Blume–Capel model on the centred square lattice, with J₁, J₂′ and D

The infinite centred square lattice consists of the integer points (x, y), of type A where x + y is even and B where it is odd, with metric R² = x² + y². Each site has a spin S = 0 or ±1, and H = Σ J SᵢSⱼ + Σ D Sᵢ², counting each pair once, with couplings labelled by symmetry class.

class | R² | example | pairs per site
1 | 1 | (0,0) to (1,0), A–B | 2
2′ | 2 | (1,0) to (0,1), B–B | 1

Bound the ground-state energy per site, E₀, for (J₁, J₂′, D) = (−4, 3, 5), (3, −1, 1) and (−3, −1, 1).

With spatial averages Q = ⟨S²⟩ and C = ⟨SᵢSⱼ⟩, the energy per site is E = 2J₁C₁ + J₂′C₂′ + (1/2)DQ_A + (1/2)DQ_B. An inequality that holds in every state of a small cluster can be averaged over all the cluster's symmetry images. That makes it a linear constraint on these moments in any configuration, periodic or not. Below, a, b, c, … are the values on a cluster's sites, in order, and brackets give the classes of their pairs. Each step adds a constraint that the last optimum violates, and minimizes E again. The steps were picked from a wider search, with the final certificate known.

For (−4, 3, 5), E = (5/2)Q_A + (5/2)Q_B − 8C₁ + 3C₂′. Term by term, E ≥ −11 at the moments (Q_A, Q_B, C₁, C₂′) = (0, 0, 1, −1).
On the pair a (0,0), b (1,0) [types AB; in class 1], b² − ab ≥ 0 in all 3² states, so L₁ = Q_B − C₁ ≥ 0. It was −1 at the last optimum; now linear programming gives E ≥ −17/2 at (0, 1, 1, −1).
On the sites of L₁, a² − ab ≥ 0 in all 3² states, so L₂ = Q_A − C₁ ≥ 0. It was −1; now E ≥ −6 at (1, 1, 1, −1).
On the right triangle a (0,0), b (1,0), c (0,1) [types ABB; ab, ac in class 1; bc in 2′], 2a² + b² + c² − 3ab − 3ac + 2bc ≥ 0 in all 3³ states, so L₃ = Q_A + Q_B − 3C₁ + C₂′ ≥ 0. It was −2; now E ≥ −2/3 at (1, 1, 1/3, −1).
On the sites of L₃, b² + c² − ab − ac + 2bc ≥ 0 in all 3³ states, so L₄ = Q_B − C₁ + C₂′ ≥ 0. It was −1/3; now E ≥ −1/2 at (0, 1, 0, −1).
The certificate is E + 1/2 = (5/2)L₃ + (1/2)L₄ + (1/2)(1 − Q_B), in which no term is negative. From above, a search of periodic cells suggests S = −1 at (1,0); S = +1 at (0,1); otherwise S = 0, with periods (2,0), (0,2) (4-site √2×√2 cell). Per cell SᵢSⱼ sums to 0 over 8 and −4 over 4 pairs, which matches the optimum, so E₀ = −1/2.
Relative to the ordering energy (a uniformly random configuration’s energy minus this one’s), 10/3 + 1/2 = 23/6, the gap went 274%, 209%, 143%, 4.3%, 0, and dropping one constraint reopens it to 65% (L₃) or 4.3% (L₄). For general couplings the multipliers are D/2 on L₃, (−4J₁ − 3D)/2 on L₄, (−4J₁ − 3D)/2 on (1 − Q_B) and 2J₁ + J₂′ + D on (1 + C₂′). Varying J₂′ alone, the proof holds for J₂′ ≥ 3.

For (3, −1, 1), E = (1/2)Q_A + (1/2)Q_B + 6C₁ − C₂′. With L₁ to L₄, E ≥ −7 at (0, 0, −1, 1).
On (1,0), (0,1) [types BB; in class 2′], the integer N = a−b has ⟨N⟩ = 0 and ⟨N²⟩ = 2Q_B − 2C₂′, so N(N−1) ≥ 0 gives L₅ = Q_B − C₂′ ≥ 0. It was −1; now E ≥ −13/2 at (0, 1, −1, 1).
On the sites of L₁, a² + ab ≥ 0 in all 3² states, so L₆ = Q_A + C₁ ≥ 0. It was −1; now E ≥ −6 at (1, 1, −1, 1).
The certificate is E + 6 = (1/2)L₅ + (1/2)L₆ + (11/2)(1 + C₁) + (1/2)(1 − C₂′). Take S = +1 on type A and S = −1 on type B. Per cell SᵢSⱼ sums to −4 over 4 and 2 over 2 pairs, which matches the optimum, so E₀ = −6.
Relative to the ordering energy, 2/3 + 6 = 20/3, the gap went 15%, 7.5%, 0, and dropping one constraint reopens it to 7.5% (L₅) or 7.5% (L₆). As Q_B = 1 + L₅ − (1 − C₂′), and Q_B ≤ 1 always, any configuration within ε of E₀ has 1 − 2ε ≤ Q_B ≤ 1.

For (−3, −1, 1), E = (1/2)Q_A + (1/2)Q_B − 6C₁ − C₂′. With L₁ to L₆, E ≥ −6 at (1, 1, 1, 1).
The certificate is E + 6 = (1/2)L₁ + (1/2)L₂ + 5(1 − C₁) + (1 − C₂′). Take S = +1 everywhere. Per cell SᵢSⱼ sums to 4 over 4 and 2 over 2 pairs, which matches the optimum, so E₀ = −6.
For general couplings the multipliers are D/2 on L₁, D/2 on L₂, −2J₁ − D on (1 − C₁) and −J₂′ on (1 − C₂′). Varying D alone, the proof holds for 0 ≤ D ≤ 6.

The searches whose results were kept took 0.02 s, with candidate clusters and inequalities already listed.